# Onsager's bound, improved by the squares of the random-phase approximation: 3 electrons in 5 orbitals of ON···H···BeH with H1 1.46 Å from N and 1.40 Å from Be

The reacting complex ON···H···BeH, with H1 1.46 Å from N and 1.40 Å from Be, in a straight line. It lies in the xy plane. Bond lengths in Å: N–O 1.20. We keep 3 electrons in 5 localized ROHF/def2-SVP orbitals of the doublet, and freeze the other 18. Filled in the mean field: 1 = σ(H1–Be). Half filled: 2 = p(N) − p(O) − sp(Be). Empty: 3 = pz(Be), 4 = p(Be), 5 = σ*(H1–Be). The exchange integrals (pq|pq) listed below are rounded up, to keep the repulsion positive.

H = Σ h_pq E_pq + ½ Σ (pq|rs) (E_pq E_rs − δ_qr E_ps), where E_pq = a†_p↑ a_q↑ + a†_p↓ a_q↓. It is defined by these rounded integrals, in units of 10 millihartree, with h_pq = h_qp and (pq|rs) = (qp|rs) = (rs|pq). Any others are zero.
h11 = −141, h22 = −103, h33 = −67, h44 = −67, h55 = −60, h12 = −7, h15 = −17, h25 = 1
(11|11) = 54, (11|22) = 35, (11|33) = 31, (11|44) = 31, (11|55) = 53, (22|22) = 55, (22|33) = 20, (22|44) = 20, (22|55) = 34, (33|33) = 37, (33|44) = 33, (33|55) = 31, (44|44) = 37, (44|55) = 31, (55|55) = 55
(12|12) = 7, (13|13) = 3, (14|14) = 3, (15|15) = 13, (23|23) = 1, (24|24) = 1, (25|25) = 4, (34|34) = 2, (35|35) = 3, (45|45) = 3
(11|12) = −3, (11|15) = 12, (22|12) = 10, (22|15) = 3, (22|25) = −9, (33|12) = −5, (33|15) = −2, (33|25) = 4, (44|12) = −5, (44|15) = −2, (44|25) = 4, (55|12) = −3, (55|15) = 14
(12|25) = −4, (13|23) = −1, (13|35) = −2, (14|24) = −1, (14|45) = −2, (15|25) = −2, (23|35) = 1, (24|45) = 1

Proved bounds are rounded outwards, the gaps between them come from the printed numbers, and a number after “at most” is rounded up. Means, estimates and other approximate numbers below are rounded one at a time, so a list of them can miss its exact total in the last digit, and one that shows as zero may just be small. The bounds and gains that are used to compare choices come from unrounded coefficients, so a proof with rounded ones can differ from them. Choices that are combined are tuned again together, so their gains do not simply add.

The aim is to bound the lowest energy E of 3 electrons from below, by writing H as nonnegative operators plus a one-electron operator. Write E12 for E_pq with p = 1 and q = 2, n1 = E11, T12 = E12 + E21 and |A|² = A†A.

## The repulsion as a sum of squares

Measure the densities from their mean-field values: δn1 = n1 − 2, δn2 = n2 − 1, δn3 = n3, δn4 = n4 and δn5 = n5. Let X_pq be δn_p for p = q and T_pq for p < q, and W = ½ Σ (pq|rs) X_pq X_rs, summed over p ≤ q and r ≤ s. Then H − W = Σ h_pq E_pq + J − S. Here J is the mean field's Hartree potential less its Hartree energy, and S = ½ Σ (pr|rq) E_pq is the self-interaction:
J = −205.5 + 143 n1 + 125 n2 + 82 n3 + 82 n4 + 140 n5 + 4 T12 + 27 T15 − 9 T25
S = 40 n1 + 34 n2 + 23 n3 + 23 n4 + 39 n5 + 1.5 T12 + 9 T15 − 3.5 T25

Completing the square in each X in turn (a Cholesky factorization) writes W as a sum of squares of Hermitian operators, whose weights are all positive: δn1 27, δn2 16, δn3 9.6, δn4 3.6, δn5 1.5, T12 0.90, T13 1.5, T14 1.5, T15 1.4, T23 0.33, T24 0.33, T25 0.052, T34 1.0, T35 0.75, T45 0.75. Dropping W, as Onsager did, leaves
H ≥ −205.5 − 38 n1 − 12 n2 − 8 n3 − 8 n4 + 41 n5 − 4.5 T12 + T15 − 4.5 T25
A one-electron operator is least when the lowest eigenvectors of its matrix are filled with two electrons each. Its eigenvalues, rounded down, are −38.76, −11.65, −8, −8 and 41.4, so E ≥ −205.5 − 2·38.76 − 11.65 = −294.67. Here and below, weights and slacks are shown rounded, but the weights' signs and the bounds on the eigenvalues were checked in exact arithmetic.

## A trial state

H is small enough to diagonalize numerically, so we use the ground state and its energy to choose a short trial state, allowing up to seven configurations and 26 determinants in all. For an upper bound, mix these configurations, where |2↑000⟩ means a†_1↑ a†_1↓ a†_2↑ acting on the vacuum, and so on:
φ1 = |2↑000⟩
φ2 = |0↑002⟩
φ3 = |↑↑00↓⟩ − 2|↑↓00↑⟩ + |↓↑00↑⟩
φ4 = |0↑200⟩ + |0↑020⟩
φ5 = |↑0002⟩
The determinant |2↑000⟩ has the energy −2·141 − 103 + 54 + 2·35 − 7 = −268. By the Slater–Condon rules, the lower triangle of ⟨φi|H + 268|φj⟩ is
φ1: 0
φ2: 13, 164
φ3: 12, −12, 471
φ4: 6, 6, 0, 218
φ5: 2, −11, 3, 0, 155
Take ψ = 100 φ1 − 8 φ2 − 3 φ3 − 2 φ4 − 2 φ5. Then ⟨ψ|H + 268|ψ⟩ = −15673 and ⟨ψ|ψ⟩ = 10130, so E ≤ −268 − 15673/10130 ≤ −269.54.

## Where the slack is

Dropping W treats every X as if it could stay at zero. But in |2↑000⟩ a transition density T_ia, from an orbital i to an emptier orbital a, has ⟨T_ia²⟩ = n_i − n_a, so the loss should be near ½ Σ (n_i − n_a)(ia|ia) = 0.5·7 + 3 + 3 + 13 + 0.5·1 + 0.5·1 + 0.5·4 = 25.5. The bounds are in fact about 25.13 apart, of which ⟨W⟩ in ψ is 22.46, and 2.66 is the one-electron operator's mean in ψ above its minimum. Rounding accounts for the remaining 0.01.

## Squares that nearly vanish on the ground state

The de-excitation E_ia gives zero on the mean-field state, so a square built around it wastes little. With a little T_ia added, w E_ia + c T_ia = (w + c) E_ia + c E_ai has the form of an annihilation operator of the random-phase approximation. For any C = Σ c_pq X_pq and w > 0,
|w E_ia + C|²/w = w E_ai E_ia + ½ (T_ia C + C T_ia) + C²/w + ½ [E_ai − E_ia, C].
The two middle terms come out of W. The commutator is a one-electron operator, by [E_pq, E_rs] = δ_qr E_ps − δ_ps E_rq. The first term has to be paid for by the gap between the two orbitals' levels, which are the coefficients of n_i and n_a in the bound on H above. The operator E_ai E_ia is at most 2, and vanishes if a is empty or i is full, so for any split w = u + v with u, v ≥ 0,
2u (2 − n_i) + 2v n_a − w E_ai E_ia ≥ 0.
Subtracting this from H raises level i by 2u and lowers level a by 2v. For an estimate take C = c T_ia alone. It uses up the term ½ K T_ia² of W, where K = (ia|ia), when c + c²/w = K/2, and its commutator c (n_a − n_i) then gains c for each electron that i has more than a. The levels meet when 2w + 2c reaches their gap Δ, which gives c = KΔ/(2K + 2Δ).

| excitation i → a | K | Δ | c | w | estimated gain |
| --- | --- | --- | --- | --- | --- |
| 1 → 2 | 7 | 26 | 2.8 | 10.2 | 2.8 |
| 1 → 3 | 3 | 30 | 1.36 | 13.6 | 2.7 |
| 1 → 4 | 3 | 30 | 1.36 | 13.6 | 2.7 |
| 1 → 5 | 13 | 79 | 5.6 | 33.9 | 11.2 |
| 2 → 3 | 1 | 4 | 0.4 | 1.6 | 0.4 |
| 2 → 4 | 1 | 4 | 0.4 | 1.6 | 0.4 |
| 2 → 5 | 4 | 53 | 1.9 | 24.6 | 1.9 |

Excitations that share an orbital have to share its distance from the Fermi level, so begin with the best set that share none, leaving out any that gains under a tenth as much as the largest. That is 1 → 5 alone, for an estimated gain of 11.2. Once T_ia² is used up, W can stay positive only if its other terms with T_ia go too. So each further X_pq enters C with about (ia|pq)/(1 + 2c/w), less whatever any other squares already take of that coupling. Since all the levels have to fit around one Fermi level, we take w and its split into u and v from a numerical optimization of every coefficient, and then tune them to suit this rule for C.

For 1 → 5 take u = 0.8 and v = 14:
3.2 − 1.6 n1 + 28 n5 − 14.8 E51E15 ≥ 0
|14.8 E15 + C15|²/14.8 ≥ 0, with C15 = 4.88 T15 + 7.2 δn1 + 1.8 δn2 − 1.2 δn3 − 1.2 δn4 + 8.4 δn5 − 1.2 T25
½ [E51 − E15, C15] = −4.88 n1 + 4.88 n5 + 0.6 T12 − 0.6 T15

Subtract all these nonnegative operators from H. An exact Cholesky factorization confirms that what remains of W is still a sum of squares. Its terms in the T_ia² are roughly
3.5 T12² + 1.5 T13² + 1.5 T14² + 0.011 T15² + 0.50 T23² + 0.50 T24² + 1.9 T25²
Dropping it leaves
H ≥ −208.7 − 31.52 n1 − 12 n2 − 8 n3 − 8 n4 + 8.12 n5 − 5.1 T12 + 1.6 T15 − 4.5 T25
Its eigenvalues, rounded down, are −32.78, −11.88, −8, −8 and 9.25, so E ≥ −208.7 − 2·32.78 − 11.88 = −286.14.

The lower bound is at most 16.60 below the upper bound. Evaluating each nonnegative part in ψ shows where that slack lies.

| part | slack |
| --- | --- |
| the bound on E51E15 | 0.36 |
| the square for 1 → 5 | 1.51 |
| what remains of W | 11.58 |
| the one-electron part | 3.14 |
| rounding of the total and of the rows above | 0.01 |

## What to add next

- A square for another excitation takes its exchange integral out of W, but competes for the same gaps.
- The bound on E_ai E_ia is loose when both electrons have moved from i to a. Squares of pair operators can put that slack to use. A plain square leaves a loss of K − 2c = K²/(K + Δ), which is roughly twice the pair's true correlation energy, so they should win back about half of that.
- Any sum q of the δn is an integer, so q(q + 1) ≥ 0 and q(q − 1) ≥ 0. Subtracting a multiple of the first spends some of W to lower those orbitals' levels, and of the second to raise them, which can leave more room for u and v.
- A leftover term in T_ia lets the one-electron part mix i and a without paying any repulsion. Centring the squares on another density adds that density's potential, which can cancel the term.

With every coefficient optimized numerically, the inequalities used so far would give about −285.96. The table has a selection of candidates. Of the other excitations, we try only the five with the largest estimated gains. The last column is how much each candidate would add to that, optimized in the same way (computed, not proved).

| candidate | evidence | gain |
| --- | --- | --- |
| a square for 1 → 2 | what remains of W's T12² term is 3.5 in ψ, and level 2 is now 19.5 above level 1 | 3.62 |
| a square for 1 → 3 | what remains of W's T13² term is 2.9 in ψ, and level 3 is now 23.5 above level 1 | 1.86 |
| a square for 1 → 4 | what remains of W's T14² term is 2.9 in ψ, and level 4 is now 23.5 above level 1 | 1.86 |
| a square for 2 → 3 | what remains of W's T23² term is 0.5 in ψ, and level 3 is now 4.0 above level 2 | 0.42 |
| a square for 2 → 5 | what remains of W's T25² term is 1.9 in ψ, and level 5 is now 20.1 above level 2 | 1.75 |
| pair squares for 1 → 5 | ½ K²/(K + Δ) ≈ 0.92 | 1.08 |
| a downward shift of levels 1 and 5 | now at −31.5 and 8.1 | 0.00 |
| a downward shift of level 2 | now at −12.0 | 0.00 |
| an upward shift of level 2 | now at −12.0 | 0.00 |
| an upward shift of level 3 | now at −8.0 | 0.00 |
| new centres | T12 has the coefficient −5.1, and level 2 is now 19.5 above level 1 | 0.43 |

Go through the best candidates in order of gain, keeping each that still adds enough to those already kept, up to three now and two more in a second and last round. What counts as enough is set afresh in each round, from its best gain and the distance to the upper bound. Take a square for 1 → 2, a square for 1 → 3 and a square for 1 → 4, for a bound of about −278.71.

After that the others would add: a square for 2 → 3, 0.23; a square for 2 → 5, 1.33; pair squares for 1 → 5, 0.99; a downward shift of levels 1 and 5, 0.07; a downward shift of level 2, 0.00; an upward shift of level 2, 0.00; an upward shift of level 3, 0.13; new centres, 0.95.

Take a square for 2 → 5 and pair squares for 1 → 5 as well, for a bound of about −276.42.

## The improved proof

Start again from Onsager's form of H, with new weights and with operators D in place of the C. The weights are found as before, and the D follow the same rule as the C. With that rule and the rounding, the proof can fall short of the optimized bound.

With the pair operator P_p = a_p↓ a_p↑, the bound on E_ai E_ia still holds after subtracting 2u |P_i†|² + 2v |P_a|². Put in their place 2u |P_i† + t P_a†|² + 2v |P_a + t P_i|², which nearly vanish if −t is near the amplitude for moving the pair from i to a. Since 2 (P_a†P_i + P_i†P_a) = T_ia² − 2 E_ai E_ia + n_a − n_i, 2|P_i|² ≤ n_i and 2|P_a†|² ≤ 2 − n_a, that gives
2u (2 − n_i) + 2v n_a + ½ s (T_ia² + n_a − n_i) + u t² (2 − n_a) + v t² n_i − w E_ai E_ia ≥ 0,
where s = 2 (u + v) t and w = u + v + s. We round u t² and v t² up.

For 1 → 5 take u = 0, v = 15 and s = 4.2, so that t ≈ 0.14:
−1.8 n1 + 32.1 n5 + 2.1 T15² − 19.2 E51E15 ≥ 0
|19.2 E15 + D15|²/19.2 ≥ 0, with D15 = 3.68 T15 + 8.7 δn1 + 2 δn2 − 1.4 δn3 − 1.4 δn4 + 10.1 δn5 − 0.06 T12 − 1.23 T25
½ [E51 − E15, D15] = −3.68 n1 + 3.68 n5 + 0.615 T12 − 0.7 T15 − 0.03 T25

For 1 → 2 take u = 4.8 and v = 0:
19.2 − 9.6 n1 − 4.8 E21E12 ≥ 0
|4.8 E12 + D12|²/4.8 ≥ 0, with D12 = 2.18 T12 − 1.5 δn1 + 4.1 δn2 − 2.2 δn3 − 2.2 δn4 − 1.4 δn5 − 0.01 T15 − 1.03 T25
½ [E21 − E12, D12] = −2.18 n1 + 2.18 n2 − 2.8 T12 + 0.515 T15 − 0.005 T25

For 1 → 3 take u = 0 and v = 1.9:
3.8 n3 − 1.9 E31E13 ≥ 0
|1.9 E13 + D13|²/1.9 ≥ 0, with D13 = 0.98 T13 − 0.5 T23 − T35
½ [E31 − E13, D13] = −0.98 n1 + 0.98 n3 + 0.25 T12 + 0.5 T15

For 1 → 4 take u = 0 and v = 1.9:
3.8 n4 − 1.9 E41E14 ≥ 0
|1.9 E14 + D14|²/1.9 ≥ 0, with D14 = 0.98 T14 − 0.5 T24 − T45
½ [E41 − E14, D14] = −0.98 n1 + 0.98 n4 + 0.25 T12 + 0.5 T15

For 2 → 5 take u = 0 and v = 6.6:
13.2 n5 − 6.6 E52E25 ≥ 0
|6.6 E25 + D25|²/6.6 ≥ 0, with D25 = 1.39 T25 + 0.3 δn1 − 4.9 δn2 + 2 δn3 + 2 δn4 + 0.5 δn5 − 1.42 T12 − 0.21 T15
½ [E52 − E25, D25] = −1.39 n2 + 1.39 n5 + 0.105 T12 − 0.71 T15 − 2.7 T25

Subtract all these nonnegative operators from H. An exact Cholesky factorization confirms that what remains of W is still a sum of squares. Its terms in the T_ia² are roughly
0.024 T12² + 0.015 T13² + 0.015 T14² + 0.0080 T15² + 0.37 T23² + 0.37 T24² + 0.017 T25²
Dropping it leaves
H ≥ −224.7 − 18.78 n1 − 12.79 n2 − 12.78 n3 − 12.78 n4 − 9.37 n5 − 2.92 T12 + 0.895 T15 − 1.765 T25
Its eigenvalues, rounded down, are −19.98, −12.78, −12.78, −12.76 and −8.22, so E ≥ −224.7 − 2·19.98 − 12.78 = −277.44.

The lower bound is at most 7.90 below the upper bound. Evaluating each nonnegative part in ψ shows where that slack lies.

| part | slack |
| --- | --- |
| the bound on E51E15 | 0.30 |
| the square for 1 → 5 | 0.40 |
| the bound on E21E12 | 0.12 |
| the square for 1 → 2 | 0.97 |
| the bound on E31E13 | 0.00 |
| the square for 1 → 3 | 1.03 |
| the bound on E41E14 | 0.00 |
| the square for 1 → 4 | 1.03 |
| the bound on E52E25 | 0.15 |
| the square for 2 → 5 | 0.36 |
| what remains of W | 0.97 |
| the one-electron part | 2.56 |
| rounding of the total and of the rows above | 0.01 |

## Result

So −277.44 ≤ E ≤ −269.54 is proved for this Hamiltonian. The window is 7.90 wide (about 79 millihartree), against the 1.54 by which the upper bound lies below the mean-field determinant. Diagonalizing in floating point gives E ≈ −269.60, which isn't part of the proof.

# The same method for 3 electrons in 5 orbitals of ON···H···BeH with H1 1.29 Å from N and 1.51 Å from Be

The reacting complex ON···H···BeH, with H1 1.29 Å from N and 1.51 Å from Be, in a straight line. It lies in the xy plane. We keep 3 electrons in 5 localized ROHF/def2-SVP orbitals of the doublet, and freeze the other 18. Filled in the mean field: 1 = σ(N–H1–Be). Half filled: 2 = p(N) − sp(Be). Empty: 3 = pz(Be), 4 = p(Be), 5 = σ*(N–H1–Be). The exchange integrals (pq|pq) listed below are rounded up, to keep the repulsion positive.

H = Σ h_pq E_pq + ½ Σ (pq|rs) (E_pq E_rs − δ_qr E_ps), where E_pq = a†_p↑ a_q↑ + a†_p↓ a_q↓. It is defined by these rounded integrals, in millihartree, with h_pq = h_qp and (pq|rs) = (qp|rs) = (rs|pq). Any others are zero.
h11 = −1539, h22 = −1059, h33 = −663, h44 = −662, h55 = −668, h12 = −108, h14 = −3, h15 = 154, h25 = −65, h45 = −1
(11|11) = 541, (11|22) = 417, (11|33) = 279, (11|44) = 279, (11|55) = 534, (22|22) = 441, (22|33) = 236, (22|44) = 237, (22|55) = 397, (33|33) = 366, (33|44) = 327, (33|55) = 295, (44|44) = 366, (44|55) = 295, (55|55) = 564
(12|12) = 108, (13|13) = 17, (14|14) = 17, (15|15) = 121, (23|23) = 18, (24|24) = 18, (25|25) = 69, (34|34) = 20, (35|35) = 20, (45|45) = 20
(11|12) = 22, (11|14) = 2, (11|15) = −113, (11|25) = 41, (22|12) = 86, (22|14) = 1, (22|15) = −4, (22|24) = −1, (22|25) = 80, (22|45) = 1, (33|12) = −59, (33|15) = 8, (33|25) = −50, (44|12) = −59, (44|15) = 8, (44|25) = −50, (55|12) = 6, (55|14) = 1, (55|15) = −133, (55|24) = 1, (55|25) = 31
(12|15) = 16, (12|24) = −1, (12|25) = 74, (13|23) = −17, (13|35) = 16, (14|15) = −1, (14|24) = −17, (14|45) = 16, (15|24) = −1, (15|25) = −3, (15|45) = 1, (23|35) = −18, (24|45) = −18

The aim is to bound the lowest energy E of 3 electrons from below, by writing H as nonnegative operators plus a one-electron operator.

## The repulsion as a sum of squares

Measure the densities from their mean-field values: δn1 = n1 − 2, δn2 = n2 − 1, δn3 = n3, δn4 = n4 and δn5 = n5. Then H − W = Σ h_pq E_pq + J − S.
J = −2136.5 + 1499 n1 + 1275 n2 + 794 n3 + 795 n4 + 1465 n5 + 130 T12 + 5 T14 − 230 T15 − T24 + 162 T25 + T45
S = 402 n1 + 327 n2 + 220.5 n3 + 220.5 n4 + 397 n5 + 35.5 T12 + T14 − 70 T15 − 0.5 T24 + 45.5 T25 − 0.5 T45

Completing the square in each X in turn (a Cholesky factorization) writes W as a sum of squares of Hermitian operators, whose weights are all positive: δn1 271, δn2 60, δn3 109, δn4 35, δn5 16, T12 16, T13 8.5, T14 8.5, T15 8.3, T23 0.50, T24 0.48, T25 4.6, T34 10, T35 0.47, T45 0.39. Dropping W, as Onsager did, leaves
H ≥ −2136.5 − 442 n1 − 111 n2 − 89.5 n3 − 87.5 n4 + 400 n5 − 13.5 T12 + T14 − 6 T15 − 0.5 T24 + 51.5 T25 + 0.5 T45
Its eigenvalues, rounded down, are −442.6, −115.7, −89.5, −87.5 and 405.2, so E ≥ −2136.5 − 2·442.6 − 115.7 = −3137.4.

## A trial state

H is small enough to diagonalize numerically, so we use the ground state and its energy to choose a short trial state, allowing up to seven configurations and 26 determinants in all. For an upper bound, mix these configurations, where |2↑000⟩ means a†_1↑ a†_1↓ a†_2↑ acting on the vacuum, and so on:
φ1 = |2↑000⟩
φ2 = |↑↑00↓⟩ − 2|↑↓00↑⟩ + |↓↑00↑⟩
φ3 = |0↑002⟩
φ4 = |2000↑⟩
φ5 = |↑0200⟩
φ6 = |0↑200⟩
φ7 = |↑0020⟩
The determinant |2↑000⟩ has the energy −2·1539 − 1059 + 541 + 2·417 − 108 = −2870. By the Slater–Condon rules, the lower triangle of ⟨φi|H + 2870|φj⟩ is
φ1: 0
φ2: −222, 5517
φ3: 121, 222, 1764
φ4: 1, 240, −16, 612
φ5: 17, −54, 0, −16, 912
φ6: 17, 0, 20, 0, −209, 1305
φ7: 17, −54, 0, −16, 20, 0, 914
Take ψ = 100 φ1 + 4 φ2 − 7 φ3 − 2 φ4 − 2 φ5 − φ6 − 2 φ7. Then ⟨ψ|H + 2870|ψ⟩ = −194279 and ⟨ψ|ψ⟩ = 10158, so E ≤ −2870 − 194279/10158 ≤ −2889.1.

## Where the slack is

Dropping W treats every X as if it could stay at zero. But in |2↑000⟩ a transition density T_ia, from an orbital i to an emptier orbital a, has ⟨T_ia²⟩ = n_i − n_a, so the loss should be near ½ Σ (n_i − n_a)(ia|ia) = 0.5·108 + 17 + 17 + 121 + 0.5·18 + 0.5·18 + 0.5·69 = 261.5. The bounds are in fact about 248.3 apart, of which ⟨W⟩ in ψ is 227.8, and 20.5 is the one-electron operator's mean in ψ above its minimum.

## Squares that nearly vanish on the ground state

| excitation i → a | K | Δ | c | w | estimated gain |
| --- | --- | --- | --- | --- | --- |
| 1 → 2 | 108 | 331 | 41 | 125 | 41 |
| 1 → 3 | 17 | 352.5 | 8 | 168 | 16 |
| 1 → 4 | 17 | 354.5 | 8 | 169 | 16 |
| 1 → 5 | 121 | 842 | 53 | 368 | 106 |
| 2 → 3 | 18 | 21.5 | 5 | 6 | 5 |
| 2 → 4 | 18 | 23.5 | 5 | 7 | 5 |
| 2 → 5 | 69 | 511 | 30.4 | 225 | 30 |

Excitations that share an orbital have to share its distance from the Fermi level, so begin with the best set that share none, leaving out any that gains under a tenth as much as the largest. That is 1 → 5 alone, for an estimated gain of 106. Once T_ia² is used up, W can stay positive only if its other terms with T_ia go too. So each further X_pq enters C with about (ia|pq)/(1 + 2c/w), less whatever any other squares already take of that coupling.

For 1 → 5 take u = 100 and v = 110:
400 − 200 n1 + 220 n5 − 210 E51E15 ≥ 0
|210 E15 + C15|²/210 ≥ 0, with C15 = 48.2 T15 − 77 δn1 − 3 δn2 + 5 δn3 + 5 δn4 − 91 δn5 + 11 T12 − T14 − T24 − 2 T25 + T45
½ [E51 − E15, C15] = −48.2 n1 + 48.2 n5 + T12 − 0.5 T14 + 7 T15 + 5.5 T25 − 0.5 T45

Subtract all these nonnegative operators from H. An exact Cholesky factorization confirms that what remains of W is still a sum of squares. Its terms in the T_ia² are roughly
53 T12² + 8.5 T13² + 8.5 T14² + 1.2 T15² + 9.0 T23² + 9.0 T24² + 34 T25²
Dropping it leaves
H ≥ −2536.5 − 193.8 n1 − 111 n2 − 89.5 n3 − 87.5 n4 + 131.8 n5 − 14.5 T12 + 1.5 T14 − 13 T15 − 0.5 T24 + 46 T25 + T45
Its eigenvalues, rounded down, are −196.4, −117.7, −89.5, −87.5 and 140.9, so E ≥ −2536.5 − 2·196.4 − 117.7 = −3047.

The lower bound is at most 157.9 below the upper bound.

| part | slack |
| --- | --- |
| the bound on E51E15 | 6.3 |
| the square for 1 → 5 | 9.3 |
| what remains of W | 125.9 |
| the one-electron part | 16.4 |

## What to add next

With every coefficient optimized numerically, the inequalities used so far would give about −3043.5. The table has a selection of candidates. Of the other excitations, we try only the five with the largest estimated gains. The last column is how much each candidate would add to that, optimized in the same way (computed, not proved).

| candidate | evidence | gain |
| --- | --- | --- |
| a square for 1 → 2 | what remains of W's T12² term is 54 in ψ, and level 2 is now 83 above level 1 | 32.6 |
| a square for 1 → 3 | what remains of W's T13² term is 16 in ψ, and level 3 is now 104 above level 1 | 10.7 |
| a square for 1 → 4 | what remains of W's T14² term is 17 in ψ, and level 4 is now 106 above level 1 | 10.8 |
| a square for 2 → 4 | what remains of W's T24² term is 9 in ψ, and level 4 is now 24 above level 2 | 5.5 |
| a square for 2 → 5 | what remains of W's T25² term is 35 in ψ, and level 5 is now 243 above level 2 | 17.2 |
| pair squares for 1 → 5 | ½ K²/(K + Δ) ≈ 7.6 | 9.0 |
| a downward shift of levels 1 and 5 | now at −194 and 132 | 0.0 |
| a downward shift of level 2 | now at −111 | 0.1 |
| an upward shift of level 2 | now at −111 | 0.0 |
| an upward shift of level 3 | now at −90 | 0.0 |
| new centres | T25 has the coefficient 46, and level 5 is now 243 above level 2 | 2.5 |

Take a square for 1 → 2, a square for 2 → 5 and a square for 1 → 4, for a bound of about −2984.4.

After that the others would add: a square for 1 → 3, 9.5; a square for 2 → 4, 3.4; pair squares for 1 → 5, 10.5; a downward shift of levels 1 and 5, 0.0; a downward shift of level 2, 0.0; an upward shift of level 2, 0.0; an upward shift of level 3, 0.0; new centres, 10.1.

Take pair squares for 1 → 5 and new centres as well, for a bound of about −2964.0.

## The improved proof

Start again from Onsager's form of H, with new weights and with operators D in place of the C.

For 1 → 5 take u = 0, v = 127 and s = 42, so that t ≈ 0.17:
−17.5 n1 + 275 n5 + 21 T15² − 169 E51E15 ≥ 0
|169 E15 + D15|²/169 ≥ 0, with D15 = 32.9 T15 − 81.5 δn1 − 3.9 δn2 + 6.6 δn3 + 6.6 δn4 − 95.6 δn5 + 8.4 T12 − 0.6 T14 − 0.8 T24 − 2.4 T25 + 0.8 T45
½ [E51 − E15, D15] = −32.9 n1 + 32.9 n5 + 1.2 T12 − 0.4 T14 + 7.05 T15 + 4.2 T25 − 0.3 T45

For 1 → 2 take u = 110 and v = 0:
440 − 220 n1 − 110 E21E12 ≥ 0
|110 E12 + D12|²/110 ≥ 0, with D12 = 36.4 T12 + 11.9 δn1 + 40.6 δn2 − 29.1 δn3 − 29.1 δn4 + 4.5 δn5 + 2.7 T15 − 0.6 T24 + 25.4 T25 − 0.1 T45
½ [E21 − E12, D12] = −36.4 n1 + 36.4 n2 − 14.35 T12 + 0.3 T14 − 12.7 T15 + 1.35 T25

For 2 → 5 take u = 0 and v = 93:
186 n5 − 93 E52E25 ≥ 0
|93 E25 + D25|²/93 ≥ 0, with D25 = 22.9 T25 + 22.2 δn1 + 41 δn2 − 24.4 δn3 − 24.4 δn4 + 17.6 δn5 + 21.4 T12 − 0.7 T15 + 0.2 T24
½ [E52 − E25, D25] = −22.9 n2 + 22.9 n5 + 0.35 T12 + 10.7 T15 + 11.7 T25 + 0.1 T45

For 1 → 4 take u = 0 and v = 28:
56 n4 − 28 E41E14 ≥ 0
|28 E14 + D14|²/28 ≥ 0, with D14 = 6.8 T14 + 0.9 δn1 + 0.6 δn2 + 0.2 δn5 − 0.1 T15 − 11.4 T24 + 10.8 T45
½ [E41 − E14, D14] = −6.8 n1 + 6.8 n4 + 5.7 T12 + 0.45 T14 − 5.4 T15 − 0.05 T45

To recentre, replace each X by X − x in the D and in what remains of W, and each E_ia in its square by E_ia − x_ia/2. These squares stay nonnegative, and the commutators don't change. The x are tuned numerically along with the weights, and x_ia tends to have the opposite sign to the leftover coefficient of T_ia:
−0.04 for δn1, −0.04 for δn2, 0.02 for δn4, 0.06 for δn5, 0.24 for T12, 0.02 for T15, −0.38 for T25, −0.04 for T45
The old squares minus the new ones is linear in the X, and joins the one-electron part. It is Σ (pq|rs) x_pq (X_rs − ½ x_rs) + ½ Σ (w − 2s) x_ia (T_ia − ½ x_ia). That comes to
35.2622 − 13.26 n1 − 15.64 n2 + 8.64 n3 + 9.38 n4 − 10.5 n5 + 6.18 T12 − 0.72 T14 + 5.07 T15 + 0.56 T24 − 30.17 T25 − 0.82 T45

Subtract all these nonnegative operators from H. An exact Cholesky factorization confirms that what remains of W is still a sum of squares. Its terms in the T_ia² are roughly
0.21 T12² + 8.5 T13² + 0.046 T14² + 0.12 T15² + 9.0 T23² + 4.4 T24² + 0.062 T25²
Dropping it leaves
H ≥ −2541.2378 − 141.66 n1 − 140.14 n2 − 80.86 n3 − 140.92 n4 − 127.3 n5 − 0.22 T12 − 0.07 T14 − 0.58 T15 + 0.06 T24 + 4.08 T25 − 0.07 T45
Its eigenvalues, rounded down, are −141.7, −141.4, −140.9, −126.1 and −80.9, so E ≥ −2541.2378 − 2·141.7 − 141.4 = −2966.0378.

The lower bound is at most 77.0 below the upper bound.

| part | slack |
| --- | --- |
| the bound on E51E15 | 4.9 |
| the square for 1 → 5 | 4.8 |
| the bound on E21E12 | 2.3 |
| the square for 1 → 2 | 12.4 |
| the bound on E52E25 | 1.8 |
| the square for 2 → 5 | 10.1 |
| the bound on E41E14 | 0.0 |
| the square for 1 → 4 | 7.5 |
| what remains of W | 31.6 |
| the one-electron part | 1.5 |
| rounding of the total and of the rows above | 0.1 |

## Result

So, rounding outwards, −2966.1 ≤ E ≤ −2889.1 is proved for this Hamiltonian. The window is 77.0 millihartree wide, against the 19.1 by which the upper bound lies below the mean-field determinant. Diagonalizing in floating point gives E ≈ −2889.8, which isn't part of the proof.